Extending a lower bound as orbitals are added: one C=C bond and one C–O π bond of propadienone

Propadienone (C₃H₂O, SMILES C=C=C=O, with its heavy atoms numbered from the left). Bond lengths in Å: C1–C2 1.31; C3–O 1.17. We keep 6 electrons in 6 localized RHF/cc-pVDZ orbitals, and freeze the other 22. Filled in the mean field: 1 = σ(C1–C2), 2 = π(C3–O), 3 = π(C1–C2). Empty: 4 = π*(C1–C2), 5 = π*(C3–O), 6 = σ*(C1–C2).

Let a_p and b_p remove an up and a down electron from orbital p, and E_pq = a_p†a_q + b_p†b_q. Then H = Σ h_pq E_pq + ½ Σ (pq|rs) (E_pq E_rs − δ_qr E_ps) is defined by these rounded integrals, with h_pq = h_qp and (pq|rs) = (qp|rs) = (rs|pq). Any others are set to zero. That can drop small repulsion integrals. With that and the rounding, this H is only a model of the active space. Energies are in millihartree.
h11 = −3034, h22 = −2011, h33 = −2246, h44 = −1954, h55 = −1696, h66 = −1675, h16 = 86, h23 = −35, h24 = 25, h25 = −60, h34 = 116, h35 = 77, h45 = 46
(11|11) = 760, (11|22) = 198, (11|33) = 501, (11|44) = 522, (11|55) = 274, (11|66) = 698, (22|22) = 617, (22|33) = 220, (22|44) = 202, (22|55) = 510, (22|66) = 198, (33|33) = 436, (33|44) = 451, (33|55) = 295, (33|66) = 490, (44|44) = 508, (44|55) = 267, (44|66) = 538, (55|55) = 553, (55|66) = 273, (66|66) = 696
(13|13) = 63, (14|14) = 26, (15|15) = 10, (16|16) = 145, (23|23) = 11, (24|24) = 10, (25|25) = 136, (34|34) = 127, (35|35) = 39, (36|36) = 27, (45|45) = 14, (46|46) = 44, (56|56) = 5
(11|16) = −10, (11|23) = −28, (11|24) = −27, (11|25) = 45, (11|34) = −5, (11|35) = −79, (11|45) = 35, (22|16) = −21, (22|23) = 23, (22|24) = 50, (22|25) = −110, (22|34) = −38, (22|35) = 59, (22|45) = −14, (33|16) = −19, (33|23) = −11, (33|24) = −20, (33|25) = 50, (33|34) = −25, (33|35) = −44, (33|45) = 27, (44|16) = 12, (44|23) = −21, (44|24) = −29, (44|25) = 41, (44|34) = 16, (44|35) = −56, (44|45) = 23, (55|16) = −42, (55|23) = 38, (55|24) = 31, (55|25) = 15, (55|34) = −66, (55|35) = 67, (55|45) = 7, (66|23) = −26, (66|24) = −30, (66|25) = 45, (66|34) = 3, (66|35) = −74, (66|45) = 33
(12|13) = −9, (12|15) = 4, (12|46) = −7, (13|15) = −23, (13|36) = −5, (13|46) = 48, (13|56) = 9, (14|15) = 4, (14|26) = −4, (14|36) = 26, (14|56) = −10, (15|36) = 6, (15|46) = −17, (15|56) = −5, (16|23) = −11, (16|24) = −14, (16|25) = −7, (16|34) = 102, (16|35) = 5, (16|45) = −30, (23|24) = 5, (23|25) = 16, (23|34) = −18, (23|35) = 17, (24|25) = −19, (24|34) = −17, (24|35) = 10, (25|34) = −12, (25|35) = 11, (25|45) = 17, (26|36) = −4, (34|35) = −3, (34|45) = −32, (35|45) = −9, (36|56) = −10, (46|56) = 7

We have numbered the empty orbitals roughly in order of falling occupation, from a preliminary diagonalization of the whole active space. We begin with orbitals 1 to 4, dropping every term of H that has another, and then bring back the others one at a time. H, E₀, the operators and the sums over orbitals always refer to the orbitals kept so far.

E₀ is the lowest energy of this finite-basis H for 6 electrons with total spin 0. ⟨H⟩ is linear in the moments γ_pq = ⟨E_pq⟩ and Γ(pq|rs) = ⟨E_pq E_rs⟩ − δ_qr γ_ps, the spin-free one- and two-electron reduced density matrices (RDMs). As H is real, we can take the state to be real, with γ_pq = γ_qp and Γ(pq|rs) = Γ(rs|pq) = Γ(qp|sr). Minimizing ⟨H⟩ over all values of the moments that meet a chosen set of necessary conditions is a semidefinite program, and gives a lower bound (the variational 2-RDM method, or bootstrap).

Our operators are the excitations E_pq, the triplet excitations M_pq = √6 b_p†a_q, the singlet pairs S_pq = b_q a_p + b_p a_q, the triplet pairs T_pq = √6 a_q a_p, the hole pairs S† and T†, and c_p = √2 a_p and c†. The square roots only clear fractions. Averaging a state over all directions of its spin leaves γ and Γ unchanged, so we always do so, for trial states too. Then γ and Γ determine the averages of our operators' products. Normal ordering gives
⟨E_pq†E_rs⟩ = δ_pr γ_qs + Γ(qp|rs)
⟨M_pq†M_rs⟩ = 3δ_pr γ_qs − Γ(qp|rs) − 2Γ(qs|rp)
⟨S_pq†S_rs⟩ = Γ(pr|qs) + Γ(ps|qr)
⟨T_pq†T_rs⟩ = Γ(pr|qs) − Γ(ps|qr)
For holes, add 2δ_pq w_rs + 2δ_rs w_pq − δ_ps w_rq − δ_rq w_ps to each Γ(pq|rs), where w = δ − γ.

The N-representability conditions that we impose are:
- Sum rules, two for the number of electrons and one for the total spin: Σ γ_pp = 6, Σ_r Γ(pq|rr) = 5γ_pq and Σ_r Γ(pr|rq) = −γ_pq.
- Box bounds: 0 ≤ γ_pp ≤ 2, 0 ≤ Γ(pp|qq) ≤ 4, and any other γ is within ±1 and Γ within ±2.
- ⟨A†A⟩ ≥ 0 for each single operator A above.
- The square O†O has ⟨O†O⟩ ≥ 0 for every real combination O of the operators in a chosen basis, so that their moment matrix ⟨A†B⟩ is positive semidefinite. It has a block for each type of operator, and the constant 1 counts as type E. Complete blocks give the P (S, T), Q (S†, T†) and G (E, M) conditions. With only two holes, as at the start, Q alone would already be exact.

This H is small enough to diagonalize, so we do that first. To make a trial state, we take the main kets of the exact lowest state, and optimize and round their amplitudes. This trial state, which we don't normalize, gives an upper bound. In its kets, pq creates the singlet pair a_p†b_q† + a_q†b_p†, and pp creates a_p†b_p†.
ψ = 500|11 22 33⟩ − 86|11 22 44⟩ − 15|11 23 44⟩ + 7|11 22 34⟩ − 5|22 33 44⟩ − 4|11 33 44⟩
Its energy is U ≈ −9264.269, and its correlation energy, counted from its first ket, is 23. The orbitals hold 2.00, 2.00, 1.94 and 0.06 electrons. By the gap we mean U minus the lower bound, and by a gain or loss a rise or fall of the lower bound. We also solve with complete blocks beforehand, and use that bound and E₀ to judge our progress and decide when to stop.

We start with an empty basis. The bound is then −11130.

At each step we look for single operators or small groups that would rule out the current minimizer, and shortlist them, mainly by cheap estimates that use ψ. We try each candidate by solving again, and keep the one that raises the bound most per operator. Those that we show or work through are picked afterwards: the winner, and a sample that favours large gains and violations. Choices are made before rounding, and ties or very near ties are broken arbitrarily. Gains, losses and computed bounds follow from the rounded gaps, so a very small gain or loss shows as zero. Moments, matrix entries, weights and other diagnostics are each rounded from unrounded values, so they can disagree in the last digits, or show as zero when small. Numbers are computed in floating point unless they are called proved. Proved bounds are rounded outwards, and the windows between them come from the printed numbers, as do percentages. By the minimizer we mean the optimal moments, taken near their analytic centre if they aren't unique.

The dual solution is a certificate: it writes ⟨H⟩ as the bound plus nonnegative terms, such as weighted squares. A term's slack is its value in ψ, so the slacks add up to the gap and show where the bound, or ψ, falls short. In a tight certificate, an operator's square can therefore have a large weight only if the operator nearly annihilates ψ. A certificate's split into squares isn't unique, so squares that we quote in different places can come from different splits.

Step 1. The gap is 1866. We try 22 candidates, and show 9.
(a) The minimizer has Γ(22|24) = −2 (0.00 in ψ; coefficient 100 in ⟨H⟩, counting every term with this moment), Γ(22|22) = 2, Γ(22|44) = 0 and Γ(24|42) = 0. For O = S24 + 0.6 S22,
⟨O†O⟩ = [Γ(22|44) + Γ(24|42)] + 0.72Γ(22|22) + 2.4Γ(22|24) = 0.00 + 1.44 − 4.80 = −3.36, against 1.5 in ψ.
Adding S22 and S24 would constrain Γ(22|24), whose box-bound term has slack 307. They gain 292.
(b) The minimizer has Γ(22|23) = −2 (0.01 in ψ; coefficient 46 in ⟨H⟩) and Γ(22|24) = −2 (0.00 in ψ; coefficient 100 in ⟨H⟩). For A = M22, B = M23 and C = M24,
⟨A†A⟩ = 3γ22 − 3Γ(22|22) = 0
⟨A†B⟩ = 3γ23 − 3Γ(22|23) = 8, ⟨B†B⟩ = 3γ33 − 2Γ(22|33) − Γ(23|32) = 0
⟨A†C⟩ = 3γ24 − 3Γ(22|24) = 8.40, ⟨B†C⟩ = 3γ34 − 2Γ(22|34) − Γ(23|42) = −2, ⟨C†C⟩ = 3γ44 − 2Γ(22|44) − Γ(24|42) = 0
So O = A − 0.8B − 0.8C has ⟨O†O⟩ = −29, against less than 0.1 in ψ.
Adding M22, M23 and M24 would constrain Γ(22|24), Γ(22|23), Γ(22|34) and Γ(23|42), whose box-bound terms have slack 307 + 137 + 60 + 8 = 512. They gain 641.
(c) The minimizer has γ24 = 0.80 (0.00 in ψ; coefficient 50 in ⟨H⟩), γ22 = 2 and γ44 = 0. For O = S22† + S24†,
⟨O†O⟩ = [4 − 4γ22 + 2Γ(22|22)] + [2 − γ22 − γ44 + Γ(22|44) + Γ(24|42)] + 2[2Γ(22|24) − 2γ24] = 0.00 + 0.00 − 11.20 = −11.20, against less than 0.1 in ψ.
Adding S22† and S24† would constrain Γ(22|24), whose box-bound term has slack 307. They gain 407.
Gains from other candidates: E32, E34 and E43 → 354; M22, M23, M24 and M34 → 887; M22 and M24 → 407; M34 and M43 → 233; S23, S24, S34 and S44 → 464; S24, S34 and S44 → 278.
We keep M22, M23, M24 and M34. The new certificate has M34 in the square of M34 − 0.95 M22 + 0.75 M24 + 0.47 M23, with weight 13, and its cross terms with M34 supply −19 of the coefficient −34 of Γ(24|43) in ⟨H⟩.

In tables, O combines the new operators, and perhaps some already in the basis, so that its square has a negative average at the minimizer.

Steps 2 to 9, showing only what we keep:
step | gap | add | O | ⟨O†O⟩ | in ψ | gain
2 | 979 | M43 | M24 + 0.6 M43 | −5.0 | 1.9 | 303
3 | 676 | M33 | M33 + M34 | −16 | 0.2 | 156
4 | 520 | M32 | M23 − M32 | −12 | 0.2 | 148
5 | 372 | M11 | M11 − M24 | −12 | <0.1 | 137
6 | 234.8 | S11†, S33† | S11† + S33† | −7.9 | 0.13 | 125.9
7 | 108.9 | S44† | S11† + 0.6 S44† | −3.4 | 1.3 | 52.5
8 | 56.4 | S23† | S11† − S23† | −8.0 | 0.01 | 36.0
9 | 20.35 | M42 | M24 − 0.6 M42 | −5.1 | 2.0 | 20.24

With 13 operators added, the gap is 0.105. We stop here, and accept this gap against the 0.007 that complete blocks would leave. We try removing each operator in turn, but drop none.

The sum-of-squares certificate for the conditions that we chose, rounded to rational numbers and verified in exact arithmetic, proves E₀ ≥ −9264.374.

With the trial state, we have proved −9264.374 ≤ E₀ ≤ −9264.268, a window of 0.106, or 0.46% of ψ's correlation energy. Our earlier diagonalization gave E₀ ≈ −9264.276, so the lower bound is off by 0.098 and the upper by 0.008.

Now bring back orbital 5, π*(C3–O). That can lower E₀, so the last lower bound need not hold.

As before, we first diagonalize H, solve with complete blocks, and make a trial state:
ψ = 100|11 22 33⟩ − 18|11 22 44⟩ − 14|11 33 55⟩ − 4|11 23 44⟩ + 4|11 33 45⟩ + 3|11 22 45⟩ − 3|11 22 55⟩ − 3|11 24 35⟩ + 3|11 25 33⟩ + 2|11 22 34⟩ − 2|11 24 33⟩ − 2|11 33 44⟩ + 2|11 44 55⟩ − |11 25 44⟩
Its energy is U ≈ −9289.118, and its correlation energy, counted from its first ket, is 48. The orbitals hold 2.00, 1.95, 1.93, 0.08 and 0.05 electrons, each rounded separately.

With the basis that we have, the bound is −14243.

No operator in the basis acts on the new orbital yet. So for as long as box bounds account for over 30% of the gap, we try whole classes of operators that do, and keep the class that gains most per operator if it closes at least a fifth of the gap. The gap is 4954.
Slack in each block or other part of the certificate, leaving out any that rounds to zero: box bounds 4920, single operators 13, M 19, S† 2.
Terms with most slack, taking at most one from each block: 250(2 − Γ(22|25)) has 485; 220(2 + Γ(35|55)) has 440.
The off-diagonal moments that lower the minimizer's energy most, relative to ψ, are Γ(22|25) = 2 (0.06 in ψ; coefficient −220 in ⟨H⟩), Γ(11|35) = 2 (0.01 in ψ; coefficient −158 in ⟨H⟩) and Γ(35|55) = −2 (0.00 in ψ; coefficient 134 in ⟨H⟩).
add | gain
E15, E25, E35, E45 | 167
E15, E25, E35, E45, E51, E52, E53, E54, E55 | 1048
E51, E52, E53, E54 | 125
M15, M25, M35, M45 | 2969
M15, M25, M35, M45, M51, M52, M53, M54, M55 | 4171
M51, M52, M53, M54 | 2177
S15, S25, S35, S45, S55 | 879
S15†, S25†, S35†, S45†, S55† | 1630
T15, T25, T35, T45 | 6
T15†, T25†, T35†, T45† | 6
We keep M15, M25, M35 and M45.

The gap is 1985.
Slack by part: box bounds 1541, single operators 34, M 372, S† 38.
Off the diagonal, the energy is lowered most by Γ(22|25) = 1.57 (0.06 in ψ; coefficient −220 in ⟨H⟩), Γ(11|35) = 2 (0.01 in ψ; coefficient −158 in ⟨H⟩), Γ(35|55) = −1.93 (0.00 in ψ; coefficient 134 in ⟨H⟩) and Γ(22|35) = −2 (0.01 in ψ; coefficient 118 in ⟨H⟩).
add | gain
E15, E25, E35, E45 | 25
E15, E25, E35, E45, E51, E52, E53, E54, E55 | 698
E51, E52, E53, E54 | 65
M51, M52, M53, M54 | 723
M51, M52, M53, M54, M55 | 1202
S15, S25, S35, S45, S55 | 274
S15†, S25†, S35†, S45†, S55† | 594
T15, T25, T35, T45 | 34
T15†, T25†, T35†, T45† | 79
We keep M51, M52, M53, M54 and M55.

If a square averages to −v at the minimizer, forcing it up to zero should raise the bound by about kv²/2, where k is its stiffness. A new operator often gains more than that, since it allows other squares too. One extra solve gives the stiffness of every square: 1/k = gᵀ(∇²Φ)⁻¹g, where g is the gradient of that average with respect to the independent moments, and Φ = −μ Σ log det is the interior-point solver's barrier, summed over the blocks and scalar inequalities, at the central path's point with μ = gap/200. These estimates can be a poor guide, so we leave them out at steps where box bounds account for much of the gap.

Step 1. The gap is 783. We try 22 candidates, and show 9.
Slack by part: box bounds 181, single operators 3, M 469, S† 130.
Terms with most slack: the square of M52 − 0.59 M42 − 0.5 M35 − 0.44 M54 + … with weight 27 has 223; the square of S44† + 0.72 S33† + 0.09 S11† + 0.07 S23† with weight 44 has 130; 46(2 − Γ(13|15)) has 92.
Off the diagonal, the energy is lowered most by Γ(11|35) = 2 (0.01 in ψ; coefficient −158 in ⟨H⟩), Γ(22|25) = 0.77 (0.06 in ψ; coefficient −220 in ⟨H⟩) and Γ(22|35) = −1.14 (0.01 in ψ; coefficient 118 in ⟨H⟩).
add | lowest eigenvector of the enlarged matrix | eigenvalue −v | eigenvector's square in ψ | k | kv²/2 | gain
E13, E51 | 0.8 E13 − 0.6 E51 | −1.5 | 0.76 | 380 | 428 | 67
M13 | 0.7 M13 + 0.5 M51 + 0.4 M15 | −5.6 | 1.7 | 50 | 784 | 240
M13, M14 | 0.6 M51 + 0.6 M13 − 0.5 M14 + 0.2 M15 | −8.8 | 2.0 | 4.9 | 190 | 303
M21 | 0.8 M15 − 0.6 M21 + 0.07 M51 | −4.9 | 0.11 | 2.5 | 30 | 16
M31 | 0.7 M15 + 0.6 M31 + 0.2 M51 | −5.2 | 0.43 | 50 | 676 | 91
S11, S35 | 0.8 S35 − 0.6 S11 | −2.3 | 1.3 | 120 | 317 | 61
S35† | 0.7 S11† − 0.7 S35† − 0.1 S23† − 0.09 S33† + … | −3.9 | 0.05 | 130 | 989 | 122
S55† | 0.7 S55† + 0.5 S33† + 0.5 S23† + 0.3 S44† + … | −0.81 | 1.8 | 230 | 75 | 66
T13†, T15† | 0.7 T13† − 0.7 T15† | −2.9 | 0 | 95 | 399 | 129
We keep M13, which moves an electron from π(C1–C2) to σ(C1–C2) and flips its spin. Since M13 puts an electron into the nearly full σ(C1–C2), it nearly annihilates ψ, and its square averages to about 0 there. The new certificate has M13 in the square of M15 + 0.55 M13 + 0.19 M51, with weight 74, and its cross terms with M13 supply all of the coefficient −46 of Γ(13|15) in ⟨H⟩.

Step 2. The gap is 543. We try 22 candidates, and show 11.
Slack by part: box bounds 32, single operators 6, M 413, S† 92.
Terms with most slack: the square of M52 − 0.79 M42 − 0.63 M35 + 0.51 M22 + … with weight 20 has 179; the square of S33† + 0.9 S44† + 0.22 S23† + 0.11 S11† with weight 45 has 92.
(a) The minimizer has Γ(12|15) = −2 (0.00 in ψ; coefficient 8 in ⟨H⟩) and Γ(14|15) = −2 (0.00 in ψ; coefficient 8 in ⟨H⟩). For A = M51, B = M12 and C = M14,
⟨A†A⟩ = 3γ11 − 2Γ(11|55) − Γ(15|51) = 1.70
⟨A†B⟩ = −3Γ(12|15) = 6, ⟨B†B⟩ = 3γ22 − 2Γ(11|22) − Γ(12|21) = 0
⟨A†C⟩ = −3Γ(14|15) = 6, ⟨B†C⟩ = 3γ24 − 2Γ(11|24) − Γ(12|41) = −2.16, ⟨C†C⟩ = 3γ44 − 2Γ(11|44) − Γ(14|41) = 1.13
So O = A − 0.9B − 0.8C has ⟨O†O⟩ = −21, against 5.9 in ψ.
Adding M12 and M14 would give the enlarged matrix the lowest eigenvalue −9.1, whose eigenvector's square has stiffness 3.4, which suggests a gain of 141. They gain 171, and separately they gain 96 and 63.
(b) The minimizer has Γ(12|15) = −2 (0.00 in ψ; coefficient 8 in ⟨H⟩) and Γ(11|55) = 2.13 (0.10 in ψ). For A = M12 and B = M51,
⟨A†A⟩ = 3γ22 − 2Γ(11|22) − Γ(12|21) = 0
⟨A†B⟩ = −3Γ(12|15) = 6, ⟨B†B⟩ = 3γ11 − 2Γ(11|55) − Γ(15|51) = 1.70
So O = A − 0.9B has ⟨O†O⟩ = −9.4, against 4.7 in ψ.
Adding M12 would give eigenvalue −5.6 and stiffness 3.7, so we expect 58. It gains 96.
(c) The minimizer has Γ(14|15) = −2 (0.00 in ψ; coefficient 8 in ⟨H⟩), Γ(11|55) = 2.13 (0.10 in ψ), γ11 = 1.62, γ44 = 1.09, Γ(11|44) = 1.44, Γ(14|41) = −0.72 and Γ(15|51) = −1.09. For O = M14 − M51,
⟨O†O⟩ = [3γ44 − 2Γ(11|44) − Γ(14|41)] + [3γ11 − 2Γ(11|55) − Γ(15|51)] + 6Γ(14|15) = 1.11 + 1.69 − 12.00 = −9.20, against 5.9 in ψ.
Adding M14 would give eigenvalue −6.0 and stiffness 4.3, so we expect 77. It gains 63.
Gains from other candidates: M21 and M41 → 52; M41 → 16; S22 and S25 → 147; S22 and S55 → 86; S22† → 33; S25† → 27; S55† → 81; T13† and T14† → 49.
We keep M12, which moves an electron from π(C3–O) to σ(C1–C2) and flips its spin. Since M12 puts an electron into the nearly full σ(C1–C2), it nearly annihilates ψ, and its square averages to about 0 there. The new certificate has M12 in the square of M12 − 0.13 M15 + 0.08 M13 − 0.007 M51, with weight 198, and its cross terms with M12 supply all of the coefficient 8 of Γ(12|15) in ⟨H⟩.

Step 3. The gap is 447. We try 22 candidates, and show 9.
(a) The minimizer has Γ(11|11) = 1.14 (2.00 in ψ), Γ(13|15) = 0.47 (0.00 in ψ; coefficient −46 in ⟨H⟩), γ55 = 1.12 (0.05 in ψ), γ11 = 1.54, γ33 = 1.13, Γ(33|55) = 0.86 and Γ(35|53) = −0.25. For O = S11† − 0.9 S35†,
⟨O†O⟩ = [4 − 4γ11 + 2Γ(11|11)] + 0.81[2 − γ33 − γ55 + Γ(33|55) + Γ(35|53)] − 3.6Γ(13|15) = 0.12 + 0.29 − 1.69 = −1.28, against 0.06 in ψ.
Adding S35† would give eigenvalue −1.1 and stiffness 280, so we expect 169. It gains 77.
(b) The minimizer has γ55 = 1.12 (0.05 in ψ) and γ44 = 1.09 (0.08 in ψ). For A = T45†, B = T35† and C = T23†,
⟨A†A⟩ = 6 − 3γ44 − 3γ55 + Γ(44|55) − Γ(45|54) = 0.97
⟨A†B⟩ = −3γ34 + Γ(34|55) − Γ(35|54) = 2.40, ⟨B†B⟩ = 6 − 3γ33 − 3γ55 + Γ(33|55) − Γ(35|53) = 0.38
⟨A†C⟩ = Γ(24|35) − Γ(25|34) = −2.45, ⟨B†C⟩ = 3γ25 + Γ(23|35) − Γ(25|33) = 0.69, ⟨C†C⟩ = 6 − 3γ22 − 3γ33 + Γ(22|33) − Γ(23|32) = 1.51
So O = A − 0.9B + 0.7C has ⟨O†O⟩ = −6.6, against 5.7 in ψ.
Adding T23†, T35† and T45† would give eigenvalue −2.9 and stiffness 27, so we expect 114. They gain 59.
Gains from other candidates: M14 → 75; M41 → 16; S22 and S25 → 84; S22† → 77; S55† → 63; T13† and T14† → 61; T23† and T25† → 85.
We keep S35†, which puts a singlet pair into π(C1–C2) and π*(C3–O). The new certificate has S35† in the square of S35† − 0.95 S44† − 0.9 S33† + 0.6 S23† + …, with weight 35, and its cross terms with S35† supply 41 of the coefficient 100 of Γ(25|33) in ⟨H⟩.

Step 4. The gap is 370. We try 22 candidates.
Slack by part: box bounds 24, single operators 4, M 254, S† 88.
Terms with most slack: the square of M55 − 0.98 M43 + 0.94 M54 + 0.89 M25 + … with weight 12 has 127; the square of S44† − 0.99 S35† + 0.84 S33† − 0.62 S23† + … with weight 33 has 88.
Off the diagonal, the energy is lowered most by Γ(22|25) = 0.74 (0.06 in ψ; coefficient −220 in ⟨H⟩), Γ(22|35) = −1.10 (0.01 in ψ; coefficient 118 in ⟨H⟩) and Γ(34|55) = 0.99 (0.00 in ψ; coefficient −132 in ⟨H⟩).
As a check, we then solve for each operator not yet in block M, with these gains: M14 → 58; M21 → 1; M31 → 1; M41 → 14; M44 → 0.
And for each not yet in block S†: S12† → 0; S13† → 0; S14† → 0; S15† → 0; S22† → 23; S24† → 3; S25† → 29; S34† → 30; S45† → 23; S55† → 27.
The best of these is also the best of our candidates. We keep M14, which moves an electron from π*(C1–C2) to σ(C1–C2) and flips its spin.

Steps 5 to 16, showing only what we keep:
step | gap | add | O | ⟨O†O⟩ | in ψ | gain
5 | 312 | S22†, S25† | S22† − S25† | −2.5 | 0.06 | 166
6 | 146.4 | S55† | S22† + 0.6 S35† + 0.6 S55† | −1.0 | 0.86 | 42.8
7 | 103.6 | S24† | S22† + 0.8 S24† + 0.8 S35† + 0.3 S55† | −0.35 | 0.13 | 18.1
8 | 85.5 | T24†, T25† | T25† − 0.7 T24† | −0.87 | 0.033 | 24.6
9 | 60.9 | T23† | T25† + 0.9 T23† | −0.80 | 0.024 | 10.7
10 | 50.2 | T45† | T23† + 0.3 T45† | −0.34 | 0.41 | 4.7
11 | 45.5 | T35† | T25† + 0.6 T35† | −0.19 | 0.036 | 3.2
12 | 42.3 | E25, E34, E43, E52 | E25 − E34 − 0.5 E43 + 0.4 E52 | −0.76 | 0.28 | 10.7
13 | 31.6 | S34† | S34† − 0.3 S23† − 0.3 S33† | −0.052 | 0.0073 | 3.4
14 | 28.21 | S45† | S22† + 0.6 S34† − 0.2 S45† + 0.2 S55† | −0.049 | 0.046 | 3.29
15 | 24.92 | E22, E33, E44, E55 | E44 − E55 − 0.7 E22 + 0.7 E33 | −0.36 | 0.055 | 9.57
16 | 15.35 | E35 | E35 − 0.9 E44 + 0.9 E55 + 0.6 E22 − 0.6 E33 | −0.090 | 0.048 | 2.76

With 33 operators added, the gap is 12.59. We stop here to keep the program small. We try removing each operator in turn, and drop M51, T23† and T45†, which add little. The gap is then 12.73.

The sum-of-squares certificate for the conditions that we chose, rounded to rational numbers and verified in exact arithmetic, proves E₀ ≥ −9301.85.

With the trial state, we have proved −9301.85 ≤ E₀ ≤ −9289.11, a window of 12.74, or 27% of ψ's correlation energy. Our earlier diagonalization gave E₀ ≈ −9290.02, so the lower bound is off by 11.83 and the upper by 0.91.

Now bring back orbital 6, σ*(C1–C2).

As before, we first diagonalize H, solve with complete blocks, and make a trial state:
ψ = 500|11 22 33⟩ − 84|11 22 44⟩ − 71|11 33 55⟩ − 25|22 33 66⟩ + 20|11 33 45⟩ − 18|11 23 44⟩ + 17|11 25 33⟩ + 15|11 22 45⟩ + 13|11 22 34⟩ − 13|11 22 55⟩ − 13|16 22 34⟩ − 12|11 24 35⟩ + 11|11 44 55⟩ + 11|13 22 46⟩ − 9|11 24 33⟩ − 7|11 22 35⟩ − 7|11 33 44⟩ + 7|22 44 66⟩ − 6|11 22 66⟩ − 6|22 33 44⟩ − 3|11 25 44⟩ − 3|11 34 55⟩ + 3|11 35 44⟩ + 3|33 55 66⟩ − 2|12 33 46⟩ − 2|13 46 55⟩ + 2|16 24 33⟩ + 2|16 34 55⟩
Its energy is U ≈ −9310.444, and its correlation energy, counted from its first ket, is 69. The orbitals hold 1.99, 1.95, 1.93, 0.08, 0.05 and 0.01 electrons, each rounded separately.

With the basis that we have, the bound is −12813.

The gap is 3503.
Slack by part: box bounds 3269, single operators 10, E 24, M 101, S† 98, T† 1.
Off the diagonal, the energy is lowered most by Γ(16|43) = −2 (0.03 in ψ; coefficient 204 in ⟨H⟩), Γ(16|34) = −2 (−0.14 in ψ; coefficient 204 in ⟨H⟩) and Γ(16|16) = −2 (−0.10 in ψ; coefficient 145 in ⟨H⟩).
add | gain
E16, E26, E36, E46, E56 | 1239
E16, E26, E36, E46, E56, E61, E62, E63, E64, E65, E66 | 1895
E61, E62, E63, E64, E65 | 829
M16, M26, M36, M46, M56 | 1519
M16, M26, M36, M46, M56, M61, M62, M63, M64, M65, M66 | 3032
M61, M62, M63, M64, M65 | 1653
S16, S26, S36, S46, S56, S66 | 82
S16†, S26†, S36†, S46†, S56†, S66† | 921
T16, T26, T36, T46, T56 | 169
T16†, T26†, T36†, T46†, T56† | 43
We keep M61, M62, M63, M64 and M65.

The gap is 1850.
Terms with most slack: 145(2 + Γ(16|16)) has 276; 96(2 + Γ(13|64)) has 192.
Off the diagonal, the energy is lowered most by Γ(16|34) = −2 (−0.14 in ψ; coefficient 204 in ⟨H⟩), Γ(16|43) = −1.68 (0.03 in ψ; coefficient 204 in ⟨H⟩) and Γ(35|66) = 1.90 (0.00 in ψ; coefficient −148 in ⟨H⟩).
add | gain
E16, E26, E36, E46, E56 | 483
E16, E26, E36, E46, E56, E61, E62, E63, E64, E65, E66 | 1089
E61, E62, E63, E64, E65 | 251
M16, M26, M36, M46, M56 | 1228
M16, M26, M36, M46, M56, M66 | 1379
S16, S26, S36, S46, S56, S66 | 119
S16†, S26†, S36†, S46†, S56†, S66† | 830
T16, T26, T36, T46, T56 | 206
T16†, T26†, T36†, T46†, T56† | 44
We keep M16, M26, M36, M46 and M56.

Step 1. The gap is 622. We try 31 candidates, and show 12.
Slack by part: box bounds 50, single operators 8, E 68, M 409, S† 87.
Terms with most slack: the square of M14 − 0.73 M63 + 0.24 M65 − 0.17 M13 + … with weight 75 has 202; the square of S34† − 0.69 S45† − 0.36 S25† − 0.34 S24† + … with weight 64 has 73.
(a) The minimizer has Γ(16|66) = −0.73 (0.00 in ψ; coefficient 0 in ⟨H⟩), γ66 = 0.19, Γ(11|66) = 0, Γ(16|61) = 0 and Γ(66|66) = 0.19. For O = M66 − 0.9 M16,
⟨O†O⟩ = [3γ66 − 3Γ(66|66)] + 0.81[3γ66 − 2Γ(11|66) − Γ(16|61)] + 5.4Γ(16|66) = 0.00 + 0.46 − 3.94 = −3.48, against 0.04 in ψ.
Adding M66 would give eigenvalue −3.3 and stiffness 16, so we expect 87. It gains 151.
(b) The minimizer has Γ(16|34) = −2 (−0.14 in ψ; coefficient 204 in ⟨H⟩), γ33 = 1.42 and Γ(34|43) = −0.89. For O = E16 + 0.9 E43,
⟨O†O⟩ = [γ66 + Γ(16|61)] + 0.81[γ33 + Γ(34|43)] + 1.8Γ(16|34) = 0.19 + 0.43 − 3.60 = −2.98, against 1.3 in ψ.
Adding E16 would give eigenvalue −2.9 and stiffness 130, so we expect 547. It gains 347.
(c) The minimizer has γ44 = 1.01 (0.08 in ψ) and Γ(16|34) = −2 (−0.14 in ψ; coefficient 204 in ⟨H⟩). For A = T13†, B = T46† and C = T14†,
⟨A†A⟩ = 6 − 3γ11 − 3γ33 + Γ(11|33) − Γ(13|31) = 0.02
⟨A†B⟩ = Γ(14|36) − Γ(16|34) = 3.19, ⟨B†B⟩ = 6 − 3γ44 − 3γ66 + Γ(44|66) − Γ(46|64) = 2.44
⟨A†C⟩ = −3γ34 + Γ(11|34) − Γ(13|41) = −0.43, ⟨B†C⟩ = 3γ16 + Γ(14|46) − Γ(16|44) = 2.49, ⟨C†C⟩ = 6 − 3γ11 − 3γ44 + Γ(11|44) − Γ(14|41) = 0
So O = A − 0.9B + 0.8C has ⟨O†O⟩ = −8.0, against 4.4 in ψ.
Adding T13†, T14† and T46† would give eigenvalue −3.3 and stiffness 43, so we expect 234. They gain 152, though none of them helps alone.
Gains from other candidates: E23 → 9; E53 → 22; E66 → 96; M21 → 76; M31 → 116; M44 → 151; T13, T14 and T46 → 169; T14, T36 and T46 → 175; T34† → 14.
We keep E16, which moves an electron from σ*(C1–C2) to σ(C1–C2).

Step 2. The gap is 275.2. We try 28 candidates, and show 8.
Slack by part: single operators 3, E 64, M 145, S† 62, T† 1.
(a) The minimizer has Γ(36|65) = −1.72 (0.00 in ψ; coefficient −20 in ⟨H⟩), Γ(35|66) = 1.03 (0.00 in ψ; coefficient −148 in ⟨H⟩), Γ(33|66) = 0.02, Γ(36|63) = −0.02, Γ(55|66) = 0.47 and Γ(56|65) = −0.27. For O = T36 − 0.9 T56,
⟨O†O⟩ = [Γ(33|66) − Γ(36|63)] + 0.81[Γ(55|66) − Γ(56|65)] − 1.8[Γ(35|66) − Γ(36|65)] = 0.04 + 0.60 − 4.95 = −4.31, against 0.03 in ψ.
Adding T36 and T56 would give eigenvalue −2.4 and stiffness 57, so we expect 164. They gain 78.6.
(b) The minimizer has Γ(22|35) = −0.51 (−0.05 in ψ; coefficient 118 in ⟨H⟩), Γ(22|22) = 1.20 (1.94 in ψ), γ55 = 0.52 (0.05 in ψ), γ22 = 1.57, γ35 = 0.05, Γ(22|55) = 0.23, Γ(35|53) = −0.06, Γ(35|55) = −0.07 and Γ(55|55) = 0.03. For O = E22 + E35 + E55 − 1.7,
⟨O†O⟩ = [γ22 + Γ(22|22)] + [γ55 + Γ(35|53)] + [γ55 + Γ(55|55)] + 2.89 + 2Γ(22|35) + 2Γ(22|55) − 3.4γ22 + 2Γ(35|55) − 3.4γ35 − 3.4γ55 = 6.67 (diagonal) − 7.98 (cross terms) = −1.31, against 0.09 in ψ.
Adding the constant would give eigenvalue −0.26 and stiffness 4400, so we expect 149. It gains 170.8.
(c) The minimizer has γ66 = 0.27, Γ(33|55) = 0.56 and Γ(66|66) = 0.27. For O = M66 − 0.9 M35,
⟨O†O⟩ = [3γ66 − 3Γ(66|66)] + 0.81[3γ55 − 2Γ(33|55) − Γ(35|53)] + 1.8[Γ(35|66) + 2Γ(36|65)] = 0.00 + 0.41 − 4.34 = −3.93, against 0.03 in ψ.
Adding M66 would give eigenvalue −3.3 and stiffness 23, so we expect 125. It gains 122.2.
Gains from other candidates: E11 → 91.6; E53 → 15.0; E66 → 100.0; M44 → 122.2; S66† → 32.6.
We keep the constant.

Step 3. The gap is 104.4. We try 27 candidates, and show 10.
Slack by part: single operators 3, E 21, M 68, S† 12.
Terms with most slack: the square of M14 − 0.74 M12 + 0.62 M36 − 0.43 M63 + … with weight 21 has 22; the square of E16 + 0.35 E34 + 0.3 E43 + 0.37 + … with weight 247 has 18.
Off the diagonal, the energy is lowered most by Γ(16|34) = −0.38 (−0.14 in ψ; coefficient 204 in ⟨H⟩), Γ(16|16) = −0.32 (−0.10 in ψ; coefficient 145 in ⟨H⟩) and Γ(11|45) = −0.39 (−0.05 in ψ; coefficient 70 in ⟨H⟩).
add | eigenvector | −v | in ψ | k | kv²/2 | gain
E23 | 0.7 E16 − 0.7 E23 + 0.1 E43 − 0.08 E44 + … | −0.71 | 0.040 | 87 | 22 | 21.7
E23, E32, E61 | 0.7 E16 − 0.5 E23 − 0.4 E32 + 0.3 E61 + … | −1.1 | 0.17 | 41 | 25 | 48.0
E32 | 0.7 E16 − 0.6 E32 + 0.1 E43 − 0.1 E35 + … | −0.46 | 0.048 | 83 | 8.8 | 17.6
M21 | 0.7 M36 + 0.6 M21 − 0.1 M14 − 0.06 M63 + … | −0.94 | 0.10 | 48 | 21 | 15.0
M44 | 0.7 M44 + 0.5 M45 + 0.3 M54 + 0.2 M23 + … | −1.0 | 0.08 | 18 | 9.0 | 19.9
M66 | 0.7 M66 − 0.4 M45 − 0.4 M54 − 0.3 M23 + … | −1.0 | 0.09 | 13 | 6.5 | 19.9
S13†, S26† | 0.7 S13† − 0.7 S26† | −0.30 | 0.031 | 290 | 13 | 9.2
S66† | 0.7 S11† + 0.6 S33† + 0.2 S66† + 0.2 S44† + … | −0.20 | 0.23 | 450 | 9.0 | 9.6
T13†, T26† | 0.7 T13† + 0.7 T26† | −0.87 | 0.077 | 37 | 14 | 8.9
T23† | 0.8 T23† + 0.5 T25† + 0.4 T35† − 0.03 T24† | −0.038 | 0.027 | 160 | 0.1 | 0.2
We keep E23, which moves an electron from π(C1–C2) to π(C3–O).

Steps 4 to 13, showing only what we keep:
step | gap | add | O | ⟨O†O⟩ | in ψ | gain
4 | 82.7 | E61 | E23 − 0.8 E35 − 0.7 E34 − 0.5 E61 | −0.24 | 0.48 | 19.3
5 | 63.4 | M44 | M44 + 0.9 M45 | −0.85 | 0.076 | 15.4
6 | 48.0 | E42 | E16 − 0.2 E42 + 0.1 E43 | −0.047 | 0.073 | 6.3
7 | 41.7 | E32 | E16 − 0.8 E32 | −0.26 | 0.063 | 4.2
8 | 37.5 | E13, E64 | E13 + 0.6 E64 | −0.10 | 0.007 | 8.7
9 | 28.84 | S66† | S11† + S33† + 0.3 S44† + 0.2 S66† + 0.1 S55† | −0.077 | 0.16 | 2.94
10 | 25.90 | E54 | E16 − 0.4 E54 + 0.1 E43 + 0.1 E61 | −0.020 | 0.019 | 2.46
11 | 23.44 | E24 | E16 − E24 | −0.10 | 0.041 | 2.66
12 | 20.78 | E45 | E16 − E44 − E45 + 0.7 E55 + 0.6 E22 − 0.6 E33 | −0.082 | 0.052 | 2.45
13 | 18.33 | E53 | E35 + 0.6 E24 + 0.1 E42 + 0.1 E53 − 0.07 E43 + 0.05 E33 | −0.020 | 0.014 | 2.49

With 24 operators added, the gap is 15.84. We stop here to keep the program small. We try removing each operator in turn, and drop M62 and S34†, which add little. The gap is then 16.17.

The sum-of-squares certificate for the conditions that we chose, rounded to rational numbers and verified in exact arithmetic, proves E₀ ≥ −9326.61. These are some of its main squares:
weight | operator | slack
513 | E16 + 0.23 E34 + 0.19 E44 − 0.52 + … | 1.1
485 | E55 + 0.92 E22 + 0.41 E33 − 2.63 + … | 0.9
157 | E25 − 0.15 E34 + 0.15 E52 − 0.13 E22 + … | 0.4
92 | S22† − 0.74 S25† + 0.27 S24† + 0.13 S55† + … | 0.1
89 | E34 + 0.61 E35 − 0.23 E54 − 0.22 + … | 0.9
The sum E22 + E55 counts the electrons in π(C3–O) and π*(C3–O) together, and that number fluctuates much less than its parts: its variance is 0.012 in ψ, against 0.087 for E55 alone.
To see why E25 and E52 go together, note that E25|11 33 55⟩ = E52|11 22 33⟩. These kets have amplitudes −71 and 500 in ψ, so they cancel in E25 + 0.14 E52. Its square averages to 0.0088 in ψ, against 0.048 for E25 alone.
Note that S22†|11 33 55⟩ = S55†|11 22 33⟩. These kets have amplitudes −71 and 500 in ψ, so they cancel in S22† + 0.14 S55†. Its square averages to 0.013 in ψ, against 0.091 for S22† alone.

With the trial state, we have proved −9326.61 ≤ E₀ ≤ −9310.44, a window of 16.17, or 23% of ψ's correlation energy. Our earlier diagonalization gave E₀ ≈ −9311.17, so the lower bound is off by 15.44 and the upper by 0.73.

Here is a summary, with the gaps that complete blocks would leave, alone and with the T1 and T2 conditions (⟨O†O + OO†⟩ ≥ 0 for every cubic O):
orbitals | operators kept | gap | with P, Q and G | with T1 and T2 too
4 | 13 | 0.105 | 0.007 | 0.007
5 | 43 | 12.73 | 2.761 | 0.906
6 | 65 | 16.17 | 5.34 | 0.782